Is there a bond in the 6hφu state of an electron and the charges 1.3 and 1.3?

An electron in ℝ³ has H = −½Δ − 1.3/r_A − 1.3/r_B in atomic units, with A and B fixed R apart. In ξ = (r_A+r_B)/R and η = (r_B−r_A)/R, the level that becomes 6h in the united atom, 6hφu, has axial angular momentum m = 3, no node in ξ and 2 nodes in η. With its energy E(R), does W = E + 1.69/R have a well, or dip under its limit at infinite R?

Bounds are rounded outwards (lower ones down, upper ones up), with the well's depth rounded down and distances after "good to" up. The percentage comes from the printed numbers.

At large R, 6hφu becomes the symmetric pair of n = 5 parabolic states with n₁ = 0, n₂ = 1, at −169/5000. There W ≈ −0.03380 + 39/(100R) − 15/(2R²) + 2250/(13R³) (uncertified), which repels at long range through the charges 1.3 and 0.3 of the fragments.

With E = −2p²/R², 2r_Ar_B(H−E) is the sum of X = −∂(ξ²−1)∂ + 9/(ξ²−1) + p²(ξ²−1) − 2.6Rξ on ξ > 1 and Y = −∂(1−η²)∂ + 9/(1−η²) + p²(1−η²) on |η| < 1. X's lowest eigenvalue α and Y's third β grow with p and cancel at the level, so 6hφu lies above a trial energy exactly when α + β > 0 there. On Laguerre and Legendre series, X and Y are diagonal plus a sum of squares. Dropping the squares beyond a cut gives exact floors under α and β, and zeroing the coefficients beyond it gives ceilings.
An uncertified scan of the curve suggests three distances, and their energies the trial value W = −0.0298, where p² = 0.845R + 0.0149R²:
R = 40, p² ≈ 57.640: α ≥ −69.1 and β ≥ 69.4, so α + β ≥ 0.3.
R = 50, p² ≈ 79.500: α ≤ −86.4 and β ≤ 86.2, so α + β ≤ −0.2.
R = 60, p² ≈ 104.34: α ≥ −103.5 and β ≥ 103.8, so α + β ≥ 0.3.
So W is under −0.0298 at 50 but above it at 40 and 60, and has a minimum between. Shorter cuts at N Laguerre and L Legendre terms of the right parity show how many that takes:
N | L | W(40) ≥ | W(50) ≤ | W(60) ≥ | well? | time
2 | 3 | −0.03619 | −0.02909 | −0.04430 | undecided | 4 ms
2 | 4 | −0.03077 | −0.02976 | −0.03702 | undecided | 4 ms
2 | 5 | −0.03040 | −0.02983 | −0.03079 | undecided | 4 ms
3 | 6 | −0.02955 | −0.02992 | −0.02966 | yes | 4 ms
4 | 7 | −0.02954 | −0.02992 | −0.02965 | yes | 5 ms

Closer triples narrow it. W(46) is at least 5.1×10⁻⁵ under W(44) and 3.7×10⁻⁶ under W(48). W(46.8) is at least 2.2×10⁻⁷ under W(46.6) and 2.3×10⁻⁷ under W(47). W(46.8) is at least 1.6×10⁻⁹ under W(46.78) and 2.9×10⁻⁹ under W(46.82). So a minimum lies within 0.02 of 46.8, where W ≤ −0.029971.

Here are more enclosures along 6hφu. The kinetic energy T, and W's slope, which the virial theorem gives as −(W+T)/R from unrounded values, are uncertified.
R | E | W + 169/5000 | T | slope
28 | [−0.08292, −0.08291] | [0.01123, 0.01125] | 0.0579 | −0.0013
37 | [−0.07454, −0.07453] | [0.00493, 0.00495] | 0.0401 | −0.00030
46 | [−0.06671, −0.06670] | [0.00382, 0.00384] | 0.0304 | −1.0×10⁻⁵
58 | [−0.05882, −0.05881] | [0.00411, 0.00413] | 0.0283 | 2.4×10⁻⁵
64 | [−0.05602, −0.05601] | [0.00418, 0.00420] | 0.0296 | −2×10⁻⁷
75 | [−0.05233, −0.05232] | [0.00400, 0.00402] | 0.0319 | −2.8×10⁻⁵
120 | [−0.04509, −0.04508] | [0.00279, 0.00281] | 0.0334 | −2.0×10⁻⁵

To cover the gaps between these points, note that the product RE falls as R grows, with slope −T. So a floor under E at R keeps W ≥ −0.0303 inwards as far as (RE + 1.69)/(−0.0303):
E(64) ≥ −0.05602 gives RW ≥ −1.89528, good to 62.6.
E(62.6) ≥ −0.05661 gives RW ≥ −1.853786, good to 61.2.
E(61.2) ≥ −0.05724 gives RW ≥ −1.813088, good to 59.9.
E(59.9) ≥ −0.05786 gives RW ≥ −1.775814, good to 58.7.
E(58.7) ≥ −0.05846 gives RW ≥ −1.741602, good to 57.5.
E(57.5) ≥ −0.05909 gives RW ≥ −1.707675, good to 56.4.
E(56.4) ≥ −0.05969 gives RW ≥ −1.676516, good to 55.4.
E(55.4) ≥ −0.06027 gives RW ≥ −1.648958, good to 54.43.
E(54.43) ≥ −0.06084 gives RW ≥ −1.6215212, good to 53.52.
E(53.52) ≥ −0.0614 gives RW ≥ −1.596128, good to 52.68.
In all, 40 steps reach 0, the shortest 0.48 long at R = 46.1. W ≥ −0.03003 takes 109 steps (0.5 s). W ≥ −0.02998 takes 300 steps (1.2 s).

So the least W for R ≤ 64 is in [−0.02998, −0.029971], a gap of 2.5% of the depth 0.000363 that comes next. Leaving the well outwards costs at least 0.000363 hartree, as W(64) ≥ −0.029608. Its bottom is at least 0.0038 above −169/5000, so this well is only metastable.